A static Holstein distortion of the spinless t–V model on a chain with four-rings and eight sites per cell at n = 1/2

Spinless fermions move on an infinite one-dimensional lattice with sites A, B, C, D, E, F, G and L in each cell. Each cell's bonds, with the far end's cell offset in brackets, are of four types:
  α: A–B, C–D, E–F, G–L
  β: A–C, E–G
  γ: B–D, F–L
  δ: D–F, L–B(1)
Coordination numbers are 2 for A, C, E and G, and 3 for B, D, F and L.

  H = Σ_bonds [−t T_ij + V q_i q_j],

with T_ij = c†_i c_j + h.c. and q_i = n_i − ½. Here t = 1 and V = 2. There are n = 1/2 fermions per site, or 4 per cell, and e is the ground-state energy per site. A static distortion adds u n_i to H on A and G, and subtracts it on C and E, at an elastic cost Ku² per site, with |u| ≤ 4. For which K does the minimum of Φ = e(u) + Ku² provably lie at u ≠ 0, and where?

Bounds on e, Φ and |u| are rounded outwards (lower ones down, upper ones up), and the limits on K down. Gaps come from the printed numbers.

Lower bounds come from Anderson's argument. In a symmetry-averaged state equivalent terms have equal means, so one cell of H − μ Σ q_i has the same mean as any cluster operator h with the same total coefficient for each type of term. That mean is at least the lowest level of h over all particle numbers. The equivalent sites are A ~ C ~ E ~ G and B ~ D ~ F ~ L. At u ≠ 0 only the symmetries that keep the distortion count, so some types split. The coefficients are optimized on the sites D0 E0 F0 G0 L0 B1, and then on A0 B0 C0 D0 E0 F0 G0 L0 A1 B1 C1 D1 F1, in 2 s a point. Sites are named by position, so B1 is site B of cell 1. Upper bounds are from matrix-product states of bond dimension up to 56. The gap between the two is given relative to the energy 0.9436 that the undistorted trial state gains over uncorrelated sites, filled at random. At u = 0 these have energy 0.

At u = 0, with sites numbered from 1 as listed, the coefficients on six sites round to
  h = −4(T_23 + T_45)/2 − 2 T_24 − 2 T_35 − 2(T_13 + T_56)/2 + 8(q_2 q_3 + q_4 q_5)/2 + 4 q_2 q_4 + 4 q_3 q_5 + 4(q_1 q_3 + q_5 q_6)/2.
With 0, 1, 2, … fermions the lowest levels are about 5.00, −3.64, −6.83, −7.985, −6.83, −3.64, 5.00. The proved minimum gives e ≥ −7.9846/8 ≥ −0.9981.

At u = 2, the coefficients on six sites, at μ = 0, round to
  h = −2 T_45 − 2 T_24 − 2 T_35 − 2 T_23 − T_13 − T_56 + 4 q_4 q_5 + 4 q_2 q_4 + 4 q_3 q_5 + 4 q_2 q_3 + 2 q_1 q_3 + 2 q_5 q_6 + 4 q_4 − 4 q_2 + 0.8 q_5 − 0.8 q_6 + 0.8 q_1 − 0.8 q_3.
The levels are about 5.00, −4.89, −9.55, −10.042, −9.55, −4.89, 5.00. The proved minimum gives e ≥ −10.0417/8 ≥ −1.2553.

The table's other lower bounds, including all those on 13 sites, come from separate certificates that are not shown. Unless stated otherwise, what follows uses the better lower bound in each row.
u | lower bound, 6 sites | lower bound, 13 sites | upper bound | gap
0 | −0.9981 | −0.9494 | −0.9436 | 0.61%
0.25 | −1.0011 | −0.9522 | – | –
0.5 | −1.0106 | −0.9614 | −0.9544 | 0.74%
1 | −1.0590 | −1.0144 | −1.0028 | 1.2%
1.5 | −1.1488 | −1.1100 | −1.1017 | 0.88%
2 | −1.2553 | −1.2182 | −1.2114 | 0.72%
2.5 | −1.3677 | −1.3311 | −1.3249 | 0.66%
3 | −1.4831 | −1.4467 | −1.4407 | 0.64%
4 | −1.7191 | −1.6826 | – | –

The lattice distorts if some trial state has Φ below the lower bound at u = 0:
  u = 0.5: (−0.9494 + 0.9544)/0.5² proves it for K < 0.020
  u = 1: (−0.9494 + 1.0028)/1² proves it for K < 0.053
  u = 1.5: (−0.9494 + 1.1017)/1.5² proves it for K < 0.067
  u = 2: (−0.9494 + 1.2114)/2² proves it for K < 0.065
  u = 2.5: (−0.9494 + 1.3249)/2.5² proves it for K < 0.060
  u = 3: (−0.9494 + 1.4407)/3² proves it for K < 0.054
So u ≠ 0 for every K < 0.067. The bound from six sites would reach K < 0.053. If the trial energy at u = 0 were exact, the limit would be 0.070.

A symmetry reverses u, and e is concave in u since H is linear in it. So between grid points e lies above the chords of the lower bounds. At K = 0.054 the best trial state has Φ ≤ −1.2114 + 0.054 × 2² ≤ −0.9954.
range of u | slope of the chord | Φ is at least | verdict
0 to 0.25 | −0.0112 | −0.9500 | excluded
0.25 to 0.5 | −0.0368 | −0.9493 | excluded
0.5 to 1 | −0.106 | −0.9605 | excluded
1 to 1.5 | −0.1912 | −0.9885 | excluded
1.5 to 2 | −0.2164 | −1.0022 | possible
2 to 2.5 | −0.2258 | −1.0027 | possible
2.5 to 3 | −0.2312 | −0.9936 | excluded
3 to 4 | −0.2359 | −0.9607 | excluded
Solving for the crossings, and rounding outwards, leaves 1.64 ≤ |u| ≤ 2.46.

At K = 0.037, u = 3 gives Φ ≤ −1.1077, which leaves 2.7 ≤ |u| ≤ 3.64. At K = 0.1, u = 0 gives Φ ≤ −0.9436, which leaves |u| ≤ 0.36. At K = 0.3, u = 0 gives Φ ≤ −0.9436, which leaves |u| ≤ 0.16.